A lower bound from overlapping impurity models for a 10-site piece of the triangular lattice in the Hubbard model

The sites, with one orbital each, lie on a triangular grid:

   1
 2   3   4       5
       6   7   8   9
            10

The 14 nearest-neighbour bonds are 1–2–3–4, 6–7–8–9, 1–3, 3–6, 4–6, 4–7, 5–8, 5–9, 7–10 and 8–10. The Hamiltonian is H = −t Σ hᵢⱼ + Σ εᵢnᵢ + U Σ nᵢ↑nᵢ↓, where hᵢⱼ = Σσ (c†ᵢσ cⱼσ + h.c.) hops along a bond. Here t = −1 and U = 2, so energies are in units of |t|. The site energy εᵢ is −1 on site 3, and 0 elsewhere.

We bound E₀, the lowest energy of this finite lattice model with five electrons, by writing H as small impurity models plus free electrons.

Bounds are rounded outwards (lower ones down, upper ones up, after a tiny safety margin that can shift even round values). Gaps and their percentages come from the printed numbers.

The one-electron levels are −2.441, −1.579, −1.193, −1 (three times), 0.601, 1.434, 2.204 and 2.974, so five free electrons leave an open shell, with one in the orbital at −1.193. The best determinant found gives −7.727 and a Lanczos vector of spin 3/2 over 5400 determinants gives E₀ ≤ −7.864. The difference, 0.137, serves as the correlation energy.

Let P be the spin-summed density matrix of free electrons at a temperature τ. For τ = 2, the best of seven tried for single sites, the chemical potential is −2.65 and the occupations, each rounded from its full value, are 0.95, 0.74, 0.65, 0.61 (×3), 0.33, 0.23, 0.16 and 0.11. In P, site i is tied to just one other orbital, its bath fᵢ ∝ Σ Pᵢⱼcⱼ over j ≠ i. Since 2n↑n↓ = (n − 1)² + (n − 1), we take from H, for each site, the two-orbital piece (nᵢ − 1)² − vΣσ(c†ᵢσfᵢσ + h.c.) + a(nᵢ − 1) + b(Σσ f†ᵢσfᵢσ − 1), with fᵢ normalized. What remains has no interaction, and the lowest energies of all the parts add up to a lower bound, although the fᵢ overlap. A piece's lowest energy is taken over all electron numbers. Below, fᵢ is row i of 100P, rounded and without its smallest entries, for the first of the equivalent sites; v, a and b are tuned; and the slack is the piece's mean in the symmetry-averaged trial state less its bound.

sites | fᵢ ∝ | v | a | b | energy ≥ | slack
1, 2 | −16c₃ − 14c₂ + 2c₄ + 2c₆ | 0 | 1 | 0 | −0.0001 | 0.016
3 | −16c₁ − 16c₂ − 16c₄ − 16c₆ + 4c₇ | 0.64 | 0.58 | 0.56 | −0.8761 | 0.050
4, 6 | −16c₃ − 14c₇ − 12c₆ + 2c₁ + 2c₂ + 2c₈ + 2c₁₀ | 0 | 1 | 0 | −0.0001 | 0.012
5, 9 | −14c₈ − 14c₉ + 2c₇ + 2c₁₀ | 0 | 1 | 0 | −0.0001 | 0.001
7 | −15c₈ − 15c₁₀ − 14c₄ − 14c₆ + 4c₃ + 2c₅ + 2c₉ | 0.45 | 1.08 | 0.29 | −0.6471 | 0.057
8 | −15c₇ − 15c₁₀ − 14c₅ − 14c₉ + 2c₄ + 2c₆ | 0.9 | 1.06 | 0.77 | −1.3825 | 0.034
10 | −15c₇ − 15c₈ + 2c₄ + 2c₅ + 2c₆ + 2c₉ | 0.07 | 1.03 | 0.03 | −0.1014 | 0.021

The 10 pieces add up to at least −3.0077. H's one-body matrix less theirs has eigenvalues e = −2.803, −2.004, −2 (three times), −1.998, −0.744, 0.146, 0.160 and 0.843, and the remainder is Σ e(n − 1) over those orbitals, plus Σεᵢ + (U/2)(5 − 10) = −6. With 5 electrons Σ e(n − 1) is at least 0.785, so E₀ ≥ −6 + 0.785 − 3.0077 = −8.2227. The 10 pieces' slacks add up to 0.220, which is 61% of the 0.3587 between this and the upper bound.

With P unrounded, τ sets how far the baths reach. A piece can also be a bond with its baths (orthogonalized to it and each other), any one-body terms and tuned shares of U. Each bound is found and verified in about 0.2 s for sites and 1.3 s for bonds, and gaps are shares of the correlation energy.

τ | neighbours' share of Σ Pᵢⱼ², i ≠ j | E₀ ≥ from 10 sites | gap | E₀ ≥ from 14 bonds | gap
0.1 | 84% | −8.404 | 394% | −8.096 | 169%
0.2 | 84% | −8.380 | 377% | −8.108 | 178%
0.3 | 84% | −8.362 | 364% | −8.104 | 175%
0.5 | 86% | −8.337 | 345% | −8.100 | 172%
0.7 | 89% | −8.302 | 320% | −8.098 | 171%
1 | 93% | −8.260 | 289% | −8.101 | 173%
2 | 98% | −8.207 | 250% | −8.099 | 172%

At τ = 0.1, the 19 connected triples with their baths (up to six orbitals, 32 s) give E₀ ≥ −7.930, a gap of 48%. Without baths, the bounds and gaps are −8.977 (812%) for sites, −8.659 (580%) for bonds, −8.421 (407%) for triples and −8.283 (306%) for connected sets of four. At best, −7.930 ≤ E₀ ≤ −7.864. At other U, the best of those temperatures give:

U | best determinant | E₀ ≤ | τ | E₀ ≥ from sites | gap | τ | E₀ ≥ from bonds | gap
0.5 | −8.7329 | −8.7456 | 2 | −8.8800 | 1058% | 0.1 | −8.7874 | 329%
1 | −8.259 | −8.313 | 2 | −8.588 | 509% | 0.5 | −8.434 | 224%
4 | −7.457 | −7.657 | 2 | −7.986 | 165% | 2 | −7.887 | 115%
8 | −7.318 | −7.520 | 2 | −7.815 | 146% | 2 | −7.666 | 72%